Density-matrix bounds for nitrosoethylene (H₂CCHNO) as the C1–C2 bond stretches, (8e, 8o)

The model geometry is planar Cs, with these bond lengths in Å: C1–C2 1.33; C2–N 1.39; N–O 1.22; C1–H1 1.08; C1–H2 1.08; C2–H3 1.09. Angles: N–C2–C1 118°, O–N–C2 117°, H3–C2–C1 123°, H1–C1–C2 120°, H2–C1–C2 122°. Dihedrals: O–N–C2–C1 180°, N–C2–C1–H1 0°. From there C1–C2 is set to r = 1.1, 1.33, 1.6, 1.9, 2.3, 2.7 and 3.3 Å, the pieces moving rigidly. At each point H is the Coulomb Hamiltonian of 8 electrons in the 8 natural orbitals of a ¹A′ CASSCF/cc-pVDZ solution, with 11 inner orbitals (10 a′, 1 a″) kept full. This finite model is defined by its integrals in double precision, and its lower bounds say nothing about the continuum.

Orbitals at 1.33 Å (Cs labels; main atomic weights):
1 (a′): σ(C1–C2, C2–N); N 2s 28%, C2 2s 18%, C2 2p 17%
2 (a′): σ(C1–C2, C2–N); C2 2p 32%, N 2s 23%, C1 2p 22%
3 (a′): σ(C2–N); N 2p 67%, C2 2p 16%
4 (a″): π(C1–C2); C2 2p 50%, C1 2p 44%
5 (a″): π*(C1–C2); C1 2p 55%, C2 2p 38%
6 (a′): σ*(C2–N); C2 2s 33%, N 2p 23%, C2 2p 20%
7 (a″): π*(C2–N, N–O); N 2p 55%, O 2p 26%, non-valence 10%
8 (a′): σ*(C1–C2); C2 2p 41%, C1 2p 22%, C1 2s 20%

E(r) is H's lowest singlet eigenvalue, in millihartree (mEh) from −206.691 hartree. The correlation energy will mean its depth below the restricted Hartree–Fock solution of H that is reached from Φ, the closed-shell determinant of these orbitals with most weight in that state. How do the lower bounds hold up along this path, and do MP2 or coupled cluster fall below them?

Energy bounds are rounded outwards (lower ones down, upper ones up), and MP2, CCSD and CCSD(T) energies towards E. The bounds' gaps, and the percentages that follow, come from the printed numbers.

⟨H⟩ is linear in the one- and two-electron density matrices (the moments), so its minimum under conditions that every state obeys is a lower bound, here certified in interval arithmetic. The minimizing moments are called the optimum. With annihilators a, occupations n = a†a and their total N, ⟨B†B⟩ ≥ 0 for any linear combination B of monomials aa (D), a†a† (Q) or a†a (G). For aaa (T1) or a†aa (T2), the three-electron terms cancel in ⟨B†B + BB†⟩ ≥ 0. The moments are spin-invariant, and obey the sum rules ⟨X(N − 8)⟩ = ⟨XS_z⟩ = 0 for X = 1 or a†a.

Full CI gives the trial state Ψ (¹A′), which is numerically exact, so the gaps below are the lower bounds' own slack.
r | natural occupations | weight of Φ | correlation energy | E ≤
1.1 Å | 1.99 1.98 1.98 1.96 0.03 0.02 0.02 0.01 | 0.96 | 70.8 | 28.052
1.33 Å | 1.99 1.98 1.98 1.93 0.07 0.02 0.02 0.02 | 0.94 | 88.3 | −88.035
1.6 Å | 1.99 1.98 1.96 1.85 0.14 0.04 0.02 0.02 | 0.89 | 114 | −50.559
1.9 Å | 1.99 1.98 1.92 1.70 0.30 0.08 0.02 0.02 | 0.80 | 150 | 30.023
2.3 Å | 1.99 1.98 1.79 1.41 0.59 0.21 0.02 0.02 | 0.61 | 196 | 111.085
2.7 Å | 1.98 1.98 1.53 1.17 0.83 0.47 0.02 0.02 | 0.41 | 210 | 149.403
3.3 Å | 1.98 1.98 1.23 1.04 0.95 0.77 0.02 0.02 | 0.26 | 225 | 165.047

Lower bounds, with each gap as a share of the correlation energy:
r | DQ | DQG | DQG+T1 | DQG+T1+T2
1.1 Å | −352 (537%) | 18.29 (14%) | 25.35 (3.8%) | 27.889 (0.23%)
1.33 Å | −741 (739%) | −100.14 (14%) | −91.70 (4.2%) | −88.328 (0.33%)
1.6 Å | −1127 (944%) | −66.08 (14%) | −55.90 (4.7%) | −51.149 (0.52%)
1.9 Å | −1285 (877%) | 10.77 (13%) | 22.88 (4.8%) | 28.916 (0.74%)
2.3 Å | −1358 (750%) | 91.29 (10%) | 103.27 (4.0%) | 109.630 (0.74%)
2.7 Å | −1389 (733%) | 131.77 (8.4%) | 142.92 (3.1%) | 148.379 (0.49%)
3.3 Å | −1418 (704%) | 151.56 (6.0%) | 160.24 (2.1%) | 164.500 (0.24%)
mean seconds | 0.2 | 0.2 | 0.6 | 4.3

Next is the DQG optimum, uncertified. An eigenvalue is the least value of a condition's mean square over B with coefficients of norm 1 (– if above −10⁻⁵).
r | DQG gap | largest difference from Ψ's occupations | T1 eigenvalue | T2 eigenvalue | gap closed by T1
1.1 Å | 9.762 | 0.0067 | −0.0067 | −0.011 | 72%
1.33 Å | 12.105 | 0.010 | −0.0087 | −0.013 | 70%
1.6 Å | 15.521 | 0.019 | −0.010 | −0.015 | 66%
1.9 Å | 19.253 | 0.019 | −0.013 | −0.020 | 63%
2.3 Å | 19.795 | 0.043 | −0.021 | −0.034 | 61%
2.7 Å | 17.633 | 0.038 | −0.040 | −0.067 | 63%
3.3 Å | 13.487 | 0.048 | −0.052 | −0.085 | 64%

At 1.33 Å, Ψ has the leading weights |22220000⟩ 0.938, |22202000⟩ 0.028, |21211001⟩ 0.0045 (digits are occupations of that point's natural orbitals, in order). The DQG optimum violates T2, for example on orbitals 3 [σ(C2–N)], 4 [π(C1–C2)], 5 [π*(C1–C2)], 6 [σ*(C2–N)] and 7 [π*(C2–N, N–O)]. Take B₁ = a†₆↓a₇↑a₅↑ and B₂ = a†₃↓a₅↑a₄↑ (braces are anticommutators).
rounded mean of | Ψ | DQG
{B₁†, B₁} = n₅↑(1−n₆↓)n₇↑ + (1−n₅↑)n₆↓(1−n₇↑) = n₆↓ − n₅↑n₆↓ + n₅↑n₇↑ − n₆↓n₇↑ | 0.0082 | 0.0082
{B₂†, B₂} = (1−n₃↓)n₄↑n₅↑ + n₃↓(1−n₄↑)(1−n₅↑) | 0.0021 | 0.0002
{B₁†, B₂} = −[n₅↑ + (1−n₅↑)]a†₃↓a†₇↑a₆↓a₄↑ = −a†₃↓a†₇↑a₆↓a₄↑ | 0.0018 | 0.0037
In the last column the cross term's size exceeds the Cauchy–Schwarz limit √(0.0082×0.0002) = 0.0013. For B = B₁ − 2B₂, ⟨B†B + BB†⟩ = 0.0082 + 4×0.0002 − 4×0.0037 = −0.0058, against 0.0094 in Ψ. Alone, this 2×2 block gives E ≥ −100.12, closing 0.2% of the gap.

That optimum also violates T1, for example on orbitals 4 [π(C1–C2)], 5 [π*(C1–C2)] and 7 [π*(C2–N, N–O)]. Take B₁ = a₇↑a₅↓a₅↑ and B₂ = a₇↑a₄↓a₄↑.
rounded mean of | Ψ | DQG
{B₁†, B₁} = n₅↑n₅↓n₇↑ + (1−n₅↑)(1−n₅↓)(1−n₇↑) = 1 − n₅↑ − n₅↓ − n₇↑ + n₅↑n₅↓ + n₅↑n₇↑ + n₅↓n₇↑ | 0.9511 | 0.9550
{B₂†, B₂} = n₄↑n₄↓n₇↑ + (1−n₄↑)(1−n₄↓)(1−n₇↑) | 0.0369 | 0.0284
{B₁†, B₂} = [n₇↑ + (1−n₇↑)]a†₅↑a†₅↓a₄↓a₄↑ = a†₅↑a†₅↓a₄↓a₄↑ | −0.1650 | −0.1707
In the last column the cross term's size exceeds the Cauchy–Schwarz limit √(0.9550×0.0284) = 0.1647. For B = B₁ + 5B₂, ⟨B†B + BB†⟩ = 0.9550 + 25×0.0284 − 10×0.1707 = −0.0420, against 0.2236 in Ψ. Alone, this 2×2 block gains next to nothing.

At 2.3 Å, where the DQG gap is largest in mEh, Ψ has the leading weights |22220000⟩ 0.614, |22202000⟩ 0.228, |22111100⟩ 0.062. The DQG optimum violates T2, for example on orbitals 3 [σ(C1–C2)], 4 [π(C1–C2)], 5 [π*(C1–C2)] and 6 [σ*(C1–C2)]. Take B₁ = a†₄↓a₅↑a₃↑ and B₂ = a†₃↓a₆↑a₃↑.
rounded mean of | Ψ | DQG
{B₁†, B₁} = n₃↑(1−n₄↓)n₅↑ + (1−n₃↑)n₄↓(1−n₅↑) = n₄↓ − n₃↑n₄↓ + n₃↑n₅↑ − n₄↓n₅↑ | 0.277 | 0.273
{B₂†, B₂} = n₃↑(1−n₃↓)n₆↑ + (1−n₃↑)n₃↓(1−n₆↑) | 0.038 | 0.014
{B₁†, B₂} = −[n₃↑ + (1−n₃↑)]a†₃↓a†₅↑a₆↑a₄↓ = −a†₃↓a†₅↑a₆↑a₄↓ | −0.094 | −0.082
In the last column the cross term's size exceeds the Cauchy–Schwarz limit √(0.273×0.014) = 0.062. For B = B₁ + 3B₂, ⟨B†B + BB†⟩ = 0.273 + 9×0.014 − 6×0.082 = −0.093, against 0.055 in Ψ. Alone, this 2×2 block gives E ≥ 91.87, closing 2.9% of the gap.

That optimum also violates T1, for example on orbitals 3 [σ(C1–C2)], 4 [π(C1–C2)], 5 [π*(C1–C2)] and 6 [σ*(C1–C2)]. Take B₁ = a₆↓a₆↑a₄↑ and B₂ = a₆↑a₅↓a₃↑.
rounded mean of | Ψ | DQG
{B₁†, B₁} = n₄↑n₆↑n₆↓ + (1−n₄↑)(1−n₆↑)(1−n₆↓) = 1 − n₄↑ − n₆↑ − n₆↓ + n₄↑n₆↑ + n₄↑n₆↓ + n₆↑n₆↓ | 0.278 | 0.281
{B₂†, B₂} = n₃↑n₅↓n₆↑ + (1−n₃↑)(1−n₅↓)(1−n₆↑) | 0.038 | 0.017
{B₁†, B₂} = −[n₆↑ + (1−n₆↑)]a†₄↑a†₆↓a₅↓a₃↑ = −a†₄↑a†₆↓a₅↓a₃↑ | −0.094 | −0.082
In the last column the cross term's size exceeds the Cauchy–Schwarz limit √(0.281×0.017) = 0.069. For B = B₁ + 3B₂, ⟨B†B + BB†⟩ = 0.281 + 9×0.017 − 6×0.082 = −0.058, against 0.056 in Ψ. Alone, this 2×2 block gives E ≥ 91.50, closing 1.1% of the gap.

At 3.3 Å, Ψ has the leading weights |22220000⟩ 0.259, |22202000⟩ 0.228, |22111100⟩ 0.222. The DQG optimum violates T2, for example on orbitals 3 [σ(C1–C2)], 4 [π(C1–C2)], 5 [π*(C1–C2)] and 6 [σ*(C1–C2)]. Take B₁ = a†₄↓a₅↑a₃↑ and B₂ = a†₃↓a₆↑a₃↑.
rounded mean of | Ψ | DQG
{B₁†, B₁} = n₃↑(1−n₄↓)n₅↑ + (1−n₃↑)n₄↓(1−n₅↑) = n₄↓ − n₃↑n₄↓ + n₃↑n₅↑ − n₄↓n₅↑ | 0.375 | 0.469
{B₂†, B₂} = n₃↑(1−n₃↓)n₆↑ + (1−n₃↑)n₃↓(1−n₆↑) | 0.152 | 0.032
{B₁†, B₂} = −[n₃↑ + (1−n₃↑)]a†₃↓a†₅↑a₆↑a₄↓ = −a†₃↓a†₅↑a₆↑a₄↓ | 0.236 | 0.178
In the last column the cross term's size exceeds the Cauchy–Schwarz limit √(0.469×0.032) = 0.123. For B = B₁ − 2B₂, ⟨B†B + BB†⟩ = 0.469 + 4×0.032 − 4×0.178 = −0.115, against 0.039 in Ψ. Alone, this 2×2 block, the better of two tried, gives E ≥ 151.82, closing 1.9% of the gap.

MP2, CCSD (iterated from the CISD amplitudes) and CCSD(T) are floating-point values for the same H, on the restricted Hartree–Fock solution that Φ relaxes to. A value below a lower bound is marked with the first rung that shows it. A – means that the method was not run, the reference being too poor, or did not converge. Unmarked values lie above E.
r | HOMO–LUMO gap (hartree) | MP2 | CCSD | CCSD(T)
1.1 Å | 0.77 | 46.7 | 28.39 | 28.159
1.33 Å | 0.60 | −65.3 | −87.29 | −87.77
1.6 Å | 0.45 | −22.0 | −48.59 | −49.77
1.9 Å | 0.34 | 68.0 | 35.1 | 31.22
2.3 Å | 0.29 | 228.1 | 130.4 | 55.2 < DQG
2.7 Å | 0.33 | 315.2 | – | –
3.3 Å | 0.34 | 352.7 | – | –
CCSD(T) is below this H's exact energy at 2.3 Å, by at least 109.630 − 55.2 = 54.43 mEh (28% of the correlation energy).

One point's lower bound and another's upper bound enclose E(3.3 Å) − E(1.33 Å), which the trial energies put at 253.082.
conditions | at least | at most | width over that
DQG | 151.56 − (−88.035) = 239.595 | 165.047 − (−100.14) = 265.187 | 10%
DQG+T1 | 160.24 − (−88.035) = 248.275 | 165.047 − (−91.70) = 256.747 | 3.3%
DQG+T1+T2 | 164.500 − (−88.035) = 252.535 | 165.047 − (−88.328) = 253.375 | 0.33%
DQG proves that 1.33 Å is the lowest of these points in this orbital space, whereas DQ cannot rule out 1.1 Å, 1.6 Å, 1.9 Å, 2.3 Å, 2.7 Å or 3.3 Å.